The ground-state spin of Ni₉ as a 9-site fragment of the triangular lattice

All 9 sites are Ni²⁺ (s = 1). H = Σ J Sᵢ·Sⱼ over 10 bonds (model values, cm⁻¹):
J = 12 on 1–2, 2–3, 2–4, 4–5, 5–6, 6–7, 7–8, 7–9
J = 10 on 1–3, 8–9
Without diagonalizing, which total spin from 0 to 9 has the least energy E(S)? M is the total Sᶻ.

Bounds are rounded outwards (lower ones down, upper ones up). Differences and the percentage come from the printed bounds.

Lieb–Mattis fails on the loop 1–2–3–1, with its 3 antiferromagnetic bonds. A best collinear state turns 2, 5, 7 down and frustrates 1–3, 8–9, for an energy −116 + 2×20 = −76 and |M| = 3. A matrix-product state certifies E(1) ≤ −123.61. Any sector with a lower bound above that is out.

Split H − 20M into solvable pieces, whose minima add up to a lower bound. S(A) sums the spins on the sites A, and a ⊗ b → c gives the sizes of two spins and of their sum. M′ is a piece's own M:
  8 S₂·S₄ is least at 1 ⊗ 1 → 0: 8×(−2) = −16; likewise S₆·S₇
  2 S₂·S(1,3,4) is least at 1 ⊗ 3 → 2: 2×(−4) = −8; likewise S₇·S(6,8,9)
  2 S₄·S(2,5) is least at 1 ⊗ 2 → 1: 2×(−3) = −6; likewise S₆·S(5,7)
  10 S₅·S(4,6) − 20M′ is least at 1 ⊗ 2 → 1: 10×(−3) − 20×1 = −50
  5 S(1,2,3)² − 20M′ is least at spin 1: 5×2 − 20×1 = −10; likewise S(7,8,9)²
Bonds in several pieces get their full J: 10 + 2 = 12 on 1–2, 4–5; 8 + 2×2 = 12 on 2–4 (and bonds equivalent by symmetry). The pieces' fields total 20 on every site. Subtract the squares' s(s+1) terms, 60. The sum is −2×16 − 2×8 − 2×6 − 50 − 2×10 − 60 = −190, so at M = S, E(S) ≥ −190 + 20S. That reaches −123.61 at S ≈ 3.32, and excludes S ≥ 4.

A moment bound minimizes ⟨H⟩ requiring only ⟨O†O⟩ ≥ 0 for spin polynomials O of a given degree (at degree 3, scalars and vectors on connected sites), and that S² acts as S(S+1) in the moments used. Optimality adds two facts about a sector's lowest state: ⟨[H, Sᵢ·Sⱼ×Sₖ]⟩ = 0, and ⟨[O, [H, O]]⟩ ≥ 0 for O = Σ c Sᵢ·Sⱼ. Certified bounds on E(S) (costs are for S = 1), with a dash where one wasn't run:
S | multiplets | degree 1 (13 moments, <0.1 s) ≥ | degree 2 (181, <0.1 s) ≥ | + optimality (181, 0.1 s) ≥ | + degree 3 (367, 0.2 s) ≥ | trial ≤
0 | 232 | −155.01 | −124.11 | −123.92 | −120.28 | −119.64
1 | 603 | −164.01 | −124.77 | −124.43 | −123.77 | −123.61
2 | 750 | −164.25 | −119.58 | −119.25 | −116.91 | −115.72
3 | 672 | −159.30 | −109.18 | – | – | –
The spins not listed are already excluded.

Degree 1 removes none; degree 2 removes S = 2 and 3; optimality removes none; degree 3 removes S = 0. E(1) is enclosed to 0.16 cm⁻¹ (0.13% of 123.61). So the ground state has S = 1, and not the collinear 3. The lowest level of another spin lies between −120.28 + 123.61 = 3.33 and −119.64 + 123.77 = 4.13 cm⁻¹ higher.

Uncertified mean ⟨Sᶻᵢ⟩ at M = S = 1 in the last relaxation (trial state in brackets): 0.31 (0.31) on {1,3,8,9}, −0.41 (−0.41) on {2,7}, 0.50 (0.51) on {4,6}, −0.42 (−0.42) on {5}. Over all sites they add up to M, apart from rounding.